The low levels of HeH₅⁶⁺ as a pentagonal pyramid

Nuclei 1–5 (charge 1) are at height z = 0, 2.125 from the z axis, at azimuths 0°, 72°, …, 288°; nucleus 6 (charge 2) is at (0,0,1.5). They are held fixed. An electron in ℝ³, at distances r₁, …, r₆ from them, has H = −½Δ − 1/r₁ − … − 1/r₅ − 2/r₆ in atomic units. Which levels lie below −1.62, and in what order?

Bounds are rounded outwards (lower ones down, upper ones up). Gaps come from the printed bounds.

The point group C₅v makes the sites within {1–5} equivalent. Its 4 symmetry sectors are named here by a function that belongs to each, about the centroid, (s) being the invariant one and φ the azimuth; (x,y) and (xy) are 2-fold. The second level of (s) is called 2(s). One s orbital on each of the 6 sites spans 2×(s), (x,y) and (xy), and the 18 p orbitals span 3×(s), 4×(x,y), 3×(xy) and (sin 5φ).

The table gives the distances Rᵢⱼ and, from their unrounded values, the potential of the other charges Zⱼ and ⟨H⟩ (rounded up) in each nucleus's own 1s orbital.
site | to 1 | to 2 | to 3 | to 4 | to 5 | to 6 | Σ Zⱼ/Rᵢⱼ | 1s energy
1 | 0 | 2.50 | 4.04 | 4.04 | 2.50 | 2.60 | 2.06 | −2.52
6 | 2.60 | 2.60 | 2.60 | 2.60 | 2.60 | 0 | 1.92 | −3.92

By Birman–Schwinger, the levels below −(1.8)²/2 are as many as the eigenvalues above 1.8 of Σ ZᵢPᵢₙ/n, where Zᵢ is site i's charge and Pᵢₙ projects on its shell n of Sturmians (hydrogen orbitals with exponent 1.8) in the inner product of −½Δ + 1.62. Past shell N, replacing 1/n by 0 can only lower that count, and by 1/(N+1) only raise it. The larger count is finite once 7/(N+1) < 1.8, from N = 3 on. Interval arithmetic gives these numbers of levels in each sector, and of states in all:
N | (s) | (x,y) | (xy) | others | states | time
2 | ≥1 | ≥0 | ≥0 | ≥0 | ≥1 | 5 ms
3 | 2–13 | 1–12 | 0–10 | 0–1 | 4–58 | 20 ms
4 | 2–6 | 1–4 | 0–2 | 0 | 4–18 | 20 ms
6 | 4–5 | 2 | 1 | 0 | 10–11 | 30 ms
8 | 4–5 | 2 | 1 | 0 | 10–11 | 0.1 s
12 | 5 | 2 | 1 | 0 | 11 | 1.3 s
So exactly 11 states, not counting spin, lie below −1.62.

Moving the exponent from 1.8 until a count changes encloses each level E.
level | N=4 (0.1 s) | N=8 (0.3 s) | N=13 (3.8 s) | functions | last gap/(−E)
1(s) | [−4.58, −3.22] | [−4.03, −3.84] | [−3.971, −3.918] | 588 | 1%
2(s) | [−3.05, −2.27] | [−2.849, −2.780] | [−2.828, −2.809] | 588 | 0.7%
3(s) | [−2.28, −1.56] | [−2.097, −2.071] | [−2.0891, −2.0838] | 588 | 0.3%
4(s) | [−2.24, −1.33] | [−1.847, −1.805] | [−1.8298, −1.8214] | 588 | 0.5%
5(s) | [−1.94, −1.00] | [−1.74, −1.61] | [−1.699, −1.668] | 588 | 2%
1(x,y) | [−2.83, −2.17] | [−2.677, −2.647] | [−2.6680, −2.6614] | 983 | 0.2%
2(x,y) | [−2.18, −1.29] | [−1.931, −1.898] | [−1.9222, −1.9167] | 983 | 0.3%
1(xy) | [−2.55, −1.45] | [−2.212, −2.150] | [−2.194, −2.179] | 977 | 0.7%
Of 17 pairs of levels in different sectors, these columns order 5, 17 and 17. N = 13 proves 1(s) < 2(s) < 1(x,y) < 1(xy) < 3(s) < 2(x,y) < 4(s) < 5(s). For the ground level, the first table's −3.92 is a better ceiling.

The first excitation, to 2(s), costs between 1.09 and 1.17.

With all lengths times 2, N = 13 gives 1(s) in [−3.06, −2.84], 2(s) in [−1.696, −1.670], 1(x,y) in [−1.615, −1.593], 1(xy) in [−1.528, −1.486], 3(s) in [−1.479, −1.436], 2(x,y) in [−1.425, −1.400], 4(s) in [−1.361, −1.306] and 5(s) in [−1.233, −1.221]. So these levels have the same order at both sizes.